18 particles with the Riesz repulsion 1/r⁹ in a periodic 3D cell

18 identical classical particles lie in a periodic cell of volume 18, which is a 1 : 1 : 2 box. They and their images interact by v(r) = 1/r⁹. Enclose e₀, the least value of the energy per particle e.

Bounds, including those on the frustration, are rounded outwards (lower ones down, upper ones up). Gaps come from the printed bounds.

The edges are 2.08, 2.08, 4.16, and the wave exp(2πik·x) with indices (n₁ n₂ n₃) has k² = q/17.307, where q = 4n₁² + 4n₂² + n₃². Take Ewald's split v = s + w with s = ∫ exp(−τr²) τ^(7/2) dτ/Γ(9/2) over τ > π, and let a hat denote the Fourier transform. Then e = b + ½ Σ s(r) + ½ Σ m ŵ(k). The first sum is over a particle's partners and images, averaged over particles, and the second over k ≠ 0, with m = |Σ exp(2πik·x)|²/324. The constant is b = [ŵ(0) − w(0)]/2 = 0.82463. Both sums are nonnegative, so e₀ ≥ 0.82.

A Bravais lattice fits if its reciprocal basis has integer indices with determinant ±18. The best found are:
basis | q | first three r (partners) | ½ Σ s | ½ Σ m ŵ | e, at most
(1 0 4) (2 −1 0) (0 2 −2) | 20, 20, 20 | 1.059 (6), 1.201 (2), 1.266 (6) | 1.3388 | 0.2381 | 2.4016
(1 −1 −3) (2 1 0) (0 2 −2) | 17, 20, 20 | 1.04 (2), 1.059 (4), 1.114 (2) | 1.4973 | 0.2592 | 2.582
(2 0 −1) (1 −2 1) (1 0 4) | 17, 21, 20 | 1.014 (2), 1.04 (2), 1.09 (2) | 1.5425 | 0.2575 | 2.625
(1 −1 −3) (1 0 4) (1 2 0) | 17, 20, 20 | 0.96 (2), 1.04 (2), 1.132 (2) | 1.894 | 0.273 | 2.992
The best of 304 numerical descents is lower by 0.0014. A particle's nearest partners average 6 at 1.06, 4 at 1.20–1.21, 2 at 1.27 and 2 at 1.34, and its verified energy gives e₀ ≤ 2.4002.

Following Delsarte and Yudin, move a function g(x) = Σ g_k cos(2πk·x)/18 from the first sum to the second. Both stay nonnegative if g lies below s summed over images and g_k ≥ −ŵ(k), and the bound rises by [g₀ − g(0)]/2. Linear programs find g, and Taylor bounds on boxes prove the inequality. Gaps are relative to the 1.58 between b and the upper bound. Unused waves have g_k = 0, so their ½ Σ m ŵ is dropped, which is listed for the best trial on the same scale. The relaxed (dual) optimum can give an unused wave an impossible m ≤ −0.002, and the first with k² < 5.5 is named.
q up to | waves | lower bound | gap | dropped | violated | seconds
5 | 16 | 1.07 | 84% | 15% | m(1 0 2) = −0.44 | 0.2
12 | 46 | 1.685 | 45% | 15% | m(1 0 3) = −0.22 | 0.5
21 | 116 | 2.001 | 25% | 4.5% | m(2 0 4) = −0.18 | 0.4
41 | 296 | 2.158 | 15% | under 0.1% | m(2 1 5) = −0.0058 | 0.98
61 | 506 | 2.211 | 12% | under 0.1% | m(2 0 7) = −0.055 | 2.2
84 | 838 | 2.2125 | 12% | under 0.1% | m(3 3 4) = −0.036 | 2.5
So 2.2125 ≤ e₀ ≤ 2.4002.

Some waves of the best certificate, with m averaged over those related by symmetry (uncertified; 0 means zero within the solvers' tolerance):
indices | number | q | k | ŵ | ŵ + g_k | m, relaxed | m, trial
(0 0 1) | 2 | 1 | 0.240 | 3.80 | 11.0 | 0 | 0
(0 0 2) | 2 | 4 | 0.481 | 1.82 | 5.78 | 0 | 0
(1 0 0) | 4 | 4 | 0.481 | 1.82 | 5.73 | 0 | 0
(0 0 3) | 2 | 9 | 0.721 | 0.579 | 1.78 | 0 | 0
(1 1 2) | 8 | 12 | 0.833 | 0.300 | 0.671 | 0 | 0
(1 0 3) | 8 | 13 | 0.867 | 0.242 | 0.518 | 0 | 0
(0 0 4) | 2 | 16 | 0.961 | 0.127 | 0.170 | 0 | 0
(2 0 0) | 4 | 16 | 0.961 | 0.127 | 0.067 | 0 | 0
(1 1 3) | 8 | 17 | 0.991 | 0.103 | 0.10 | 0 | 0.010
(2 0 1) | 8 | 17 | 0.991 | 0.103 | 0.047 | 0 | 0.010
(1 0 4) | 8 | 20 | 1.075 | 0.0549 | 0 | 0.22 | 0.24
(2 0 2) | 8 | 20 | 1.075 | 0.0549 | 0 | 0.16 | 0.25
(2 1 0) | 8 | 20 | 1.075 | 0.0549 | 0 | 0.10 | 0.24
(2 1 1) | 16 | 21 | 1.102 | 0.0446 | 0 | 0.12 | 0
(1 1 4) | 8 | 24 | 1.178 | 0.0240 | 0 | 0.17 | 0.21
(2 1 2) | 16 | 24 | 1.178 | 0.0240 | 0 | 0.18 | 0.24
(0 0 5) | 2 | 25 | 1.202 | 0.0195 | 0 | 0.23 | 0
(2 0 3) | 8 | 25 | 1.202 | 0.0195 | 0 | 0.27 | 0
(1 0 5) | 8 | 29 | 1.294 | 0.00865 | 0.0011 | 0 | 0.039
(2 1 3) | 16 | 29 | 1.294 | 0.00865 | 0 | 0.0099 | 0.019
Over all waves, and from unrounded values, the trial's ½ Σ (ŵ + g_k) m is 5% of the gap, with 2% from (1 1 3), and its pairs' s − g is the rest.

The infinite fcc crystal has e = 2.2084. This cell provably frustrates it, by between 0.0041 and 0.20 per particle.